Temple's bound with a proved gap for a 10-site piece of the triangular lattice in the Hubbard model

The sites, with one orbital each, lie on a triangular grid:

       1   2
 3   4   5   6
   7       8   9  10

The 15 nearest-neighbour bonds are 1–2, 3–4–5–6, 8–9–10, 1–4, 1–5, 2–5, 2–6, 3–7, 4–7, 5–8, 6–8 and 6–9. The Hamiltonian is H = −t Σ hᵢⱼ + Σ εᵢnᵢ + U Σ nᵢ↑nᵢ↓, where hᵢⱼ = Σσ (c†ᵢσ cⱼσ + h.c.) hops along a bond. Here t = −1 and U = 1, so energies are in units of |t|. The site energy εᵢ is −2 on site 1, and 0 elsewhere.

With five electrons and total spin 1/2, this finite lattice model has 3,300 multiplets, with energies E₀ ≤ E₁ ≤ …. We bound E₀ from both sides, using only products of the Hamiltonian with vectors.

Bounds are rounded outwards: lower ones (including Temple's ρ) down, and upper ones (the mean energies) up. Differences and percentages come from the printed numbers.

Temple's inequality says that a state with mean energy m and variance σ² gives E₀ ≥ m − σ²/(ρ − m), provided that m < ρ ≤ E₁. It follows from ⟨(H − E₀)(H − ρ)⟩ ≥ 0. A Ritz value for E₁ is an upper bound, so it can't serve as ρ. But the repulsion is positive, so no level Eⱼ falls as U grows, and at U = 0 all are known. The one-electron levels are −2.8849, −2.0283, −1.4428, −1.1833, −1, −0.2509, 0.1410, 1.2052, 2.1189 and 3.3251. Listing their occupations from the lowest up, the free doublets begin:

level | occupations | energy
E₀ | 221 | −11.2692
E₁ | 2201 | −11.0097
E₂ | 22001 | −10.8264
E₃ | 212 | −10.6837
E₄–E₅ | 2111 | −10.4242
E₆–E₇ | 21101 | −10.2409
E₈ | 2102 | −10.1647
E₉ | 220001 | −10.0773
E₁₀–E₁₁ | 21011 | −9.9814
E₁₂ | 2021 | −9.8387

The free E₁ gives ρ = −11.010, but at U = 1 the best trial state has m = −10.365097, which is above it. So start from E₁₂ ≥ −9.839 and raise U in steps, with the start and the steps planned from the numerical low spectrum up to the final U. Eⱼ ≥ x means that at most j levels lie below x, so finding i of them in a window under x leaves at most j − i below the window, there and at all larger U. Residuals verify each value to 10⁻⁴ (0.1 s in all, without the planning).

U | known | eigenvalues found below that | conclusion
0.15 | E₁₂ ≥ −9.839 | −9.8450, −9.8745, −9.9277 | E₉ ≥ −9.928
0.25 | E₉ ≥ −9.928 | −9.9333 | E₈ ≥ −9.934
0.35 | E₈ ≥ −9.934 | −9.9487, −10.0004, −10.0658, −10.090905 | E₄ ≥ −10.092
0.6 | E₄ ≥ −10.092 | −10.0978 | E₃ ≥ −10.098
0.95 | E₃ ≥ −10.098 | −10.1186, −10.16193 | E₁ ≥ −10.163

So ρ = −10.163 is valid at U = 1, whereas such a chain from E₉ or E₁₀ is estimated to end near −10.32. The trial states are Lanczos vectors grown from the free ground doublet, which has Σ⟨nᵢ↑nᵢ↓⟩ = 0.599 + 2×0.038 + 2×0.001 + 0.071 + 0.176 + 0.035 + 0.049 + 0.004 = 1.012, and so m ≈ −11.2692 + 1×1.012. The tridiagonal matrix begins with −10.26, −4.82, −3.45, −2.95, 0.30 on its diagonal and 0.61, 3.00, 3.38, 3.95 beside it. Lehmann's bound is Temple's for the vector of the same Krylov space that makes it highest. Widths are shares of the 0.108 that m gains in all.

Lanczos steps | m ≥ E₀ | σ² | ρ − m | Temple | width | Lehmann | width
0 | −10.257 | 0.376 | 0.094 | −14.3 | 3744% | −14.3 | 3744%
1 | −10.325 | 0.110 | 0.162 | −11.01 | 634% | −10.87 | 505%
2 | −10.346 | 0.0446 | 0.183 | −10.59 | 226% | −10.51 | 152%
3 | −10.355 | 0.0249 | 0.192 | −10.49 | 125% | −10.424 | 64%
4 | −10.358 | 0.0141 | 0.195 | −10.431 | 68% | −10.393 | 32%
6 | −10.3614 | 0.00465 | 0.1984 | −10.385 | 22% | −10.3712 | 9.1%
8 | −10.3628 | 0.00300 | 0.1998 | −10.378 | 14% | −10.3668 | 3.7%
10 | −10.3639 | 0.00230 | 0.2009 | −10.376 | 11% | −10.3658 | 1.8%
12 | −10.36459 | 0.00147 | 0.20159 | −10.3719 | 6.8% | −10.36550 | 0.84%
15 | −10.36501 | 0.000355 | 0.20201 | −10.3668 | 1.7% | −10.36529 | 0.26%
20 | −10.365097 | 0.0000142 | 0.202097 | −10.365168 | 0.066% | −10.365122 | 0.023%

Taking E₀ ≈ −10.365097, after three steps the upper bound is off by 0.010 and Temple's by 0.12. The inequality allows the admixed states to sit at ρ, 0.202 above E₀, while their typical excitation energy σ²/(m − E₀) is 0.0249/0.010 ≈ 2.5. The numerical E₁ ≈ −10.123 in place of ρ would narrow Temple's last bracket by a factor of 1.20. Temple's last bound is −10.365168, and Lehmann's best gives −10.365122 ≤ E₀ ≤ −10.365097. This doublet is nondegenerate, with the next at least 0.202097 higher.